Local-energy lower bounds in the singlet M = 0⁻ sector of charges −1, −1, +5 with masses 1, 1, 3 in a plane

Particles 1, 2 and 3 have charges −1, −1, +5 and masses 1, 1, 3, and move in a continuous plane, with 1/r potentials. The first two are identical, with spin ½. With ħ = 1,
H = p₁²/2 + p₂²/2 + p₃²/6 − 5/r₁ − 5/r₂ + 1/r₁₂,
where r₁ and r₂ are measured from particle 3 and p₃ = −p₁ − p₂.
The singlet M = 0⁻ sector has angular momentum 0, odd parity under reflection and symmetry in the positions of 1 and 2. It has no s orbitals, so its continuum starts at E∞ = −25/6, the 2p energy of the pair (1, 3), whose reduced mass is 0.75. Bound the bottom E₁ of its spectrum from below without knowing any higher level, with gaps relative to the binding energy B = E∞ − E₁.

Bounds and the final range are rounded outwards (lower ends down, upper ends up). Gaps come from the printed numbers.

Barta's inequality. Every function of the sector is A times a function of r₁, r₂, r₁₂, with A = x₁y₂ − y₁x₂. Exchange symmetry forces a node on r₁ = r₂. Take φ = N exp(−S) with N = A(r₂² − r₁²), which needn't be normalizable. Writing ψ = φf gives ⟨H⟩ = ∫ |φ|² Σᵢ|∇ᵢf|²/(2mᵢ) + ⟨Hφ/φ⟩, so E₁ is at least the infimum of the local energy Hφ/φ = V + Σᵢ(ΔᵢS − |∇ᵢS|² + 2∇ᵢS·∇ᵢN/N)/(2mᵢ), as the kinetic energy annihilates N. The poles of the potential V cancel if S's slope in each distance is exactly that pair's reduced mass times its attraction, divided by ½ (in a plane) plus the order of N's zero where that pair meets, here 0.75 × 5/1.5 and −0.5 × 1/2.5. That gives S₀ = 2.5r₁ + 2.5r₂ − 0.2r₁₂ and, with θᵢ the angle at particle i,
Hφ/φ = −628/75 + 0.5 cos θ₁ + 0.5 cos θ₂ − (25/12) cos θ₃ + (20/3 + (5/3) cos θ₃)/(r₁ + r₂),
whose last term is positive and vanishes far out. The rest is least on a straight line, since a stationary triangle would need all three cosines' coefficients to share a strict sign. With particle 1, 2 or 3 in the middle it is −3137/300, −3137/300 or −5.29, so E₁ ≥ −3137/300. Dropping the repulsion and p₃² gives −68/9, which is better. From above, 142 Hylleraas terms give E₁ ≤ −5.261000, which sets the scale B ≈ 1.094.

Cubic corrections. Take S = S₀ + P/(ℓ² + r₁² + r₂²) with ℓ = 7, where the cubic P leaves those slopes unchanged wherever two particles meet. Hφ/φ is concave in P, so the best P solves a convex problem. Its terms were dropped one at a time, always the one least missed on a sample of triangles. The table admits them in the reverse order, and gives the best bound so far:
term added | E₁ ≥ | gap/B
(r₁³ + r₂³) | −7.4 | 2.0
(r₁ + r₂)(r₁r₂ − r₁₂²) | −7.18 | 1.8
r₁₂² | −6.58 | 1.2
r₁₂³ | −5.922 | 0.60
(r₁² + r₂²) | −5.795 | 0.49
[r₁r₂(r₁ + r₂ − r₁₂) + r₁₂(r₁² + r₂²)/2] | −5.721 | 0.42
With all the terms, ℓ = 0.6 gives −6.45, ℓ = 1 gives −6.31, ℓ = 3 gives −5.884 and ℓ = 20 gives −6.38.

Certificates. Clearing denominators turns Hφ/φ − E into a polynomial of degree 12, and its Bernstein coefficients are checked to be nonnegative on boxes of size and shape that cover all triangles, however large. With P's coefficients rounded, which can cost a little,
P = −2.5(r₁³ + r₂³) proves E₁ ≥ −7.4;
P = 3.8r₁₂² − 1.7(r₁³ + r₂³) − 0.092(r₁ + r₂)(r₁r₂ − r₁₂²) proves E₁ ≥ −6.6;
P = −5.8(r₁² + r₂²) + 3.3r₁₂² − 1.8(r₁³ + r₂³) − 0.35r₁₂³ − 0.53(r₁ + r₂)(r₁r₂ − r₁₂²) proves E₁ ≥ −5.804. On a few triangles, the local energy of S₀ compares as follows with that for the last P, whose three parts use the unrounded slopes:
r₁, r₂, r₁₂ | Hφ/φ for S₀ | S's three slopes | V | terms linear in S | quadratic term | Hφ/φ
2, 4, 2 | −9.07 | 1.84, 0.869, 0.115 | −3.25 | 2.50 | −3.21 | −3.96
2, 4, 4 | −7.15 | 1.89, 0.863, 0.308 | −3.50 | 2.29 | −3.48 | −4.69
2, 4, 6 | −4.46 | 1.98, 0.889, 0.379 | −3.58 | 1.82 | −3.78 | −5.54
2, 10, 8 | −9.76 | 2.30, 0.0808, 0.371 | −2.875 | 2.511 | −2.918 | −3.282
8, 10, 2 | −9.99 | 1.35, 0.807, 0.0214 | −0.625 | 0.469 | −2.005 | −2.161
12, 16, 20 | −7.44 | 1.51, 0.634, 0.481 | −0.68 | 0.12 | −2.69 | −3.25

What holds the cubic bound down at ℓ = 7. The dual optimum (uncertified) is a distribution over the triangles where Hφ/φ is least, here with r₁ ≤ r₂. Each row merges nearby triangles and shows the heaviest:
weight | r₁, r₂, r₁₂
48% | 0.30, 2.33, 2.03 (flat)
25% | 1.58, 7.41, 8.99 (flat)
16% | infinitely large, as ≈ 0 : 1.00 : 1.00 (flat)
11% | 25, 92, 101
< 1% | all others

Higher degrees. Take S = S₀ + P/(ℓ² + r₁² + r₂²)ⁿ, with P of degree 2n + 1 and ℓ from a coarse scan:
n | coefficients | ℓ | E₁ ≥ | gap/B | seconds
1 | 6 | 7 | −5.721 | 0.42 | 0.4
2 | 23 | 5 | −5.292 | 0.028 | 4
3 | 55 | 5 | −5.26661 | 0.0051 | 10
4 | 106 | 3 | −5.261773 | 7.1e-4 | 50
So −5.261773 ≤ E₁ ≤ −5.261000. The binding energy lies between 1.094333 and 1.095107.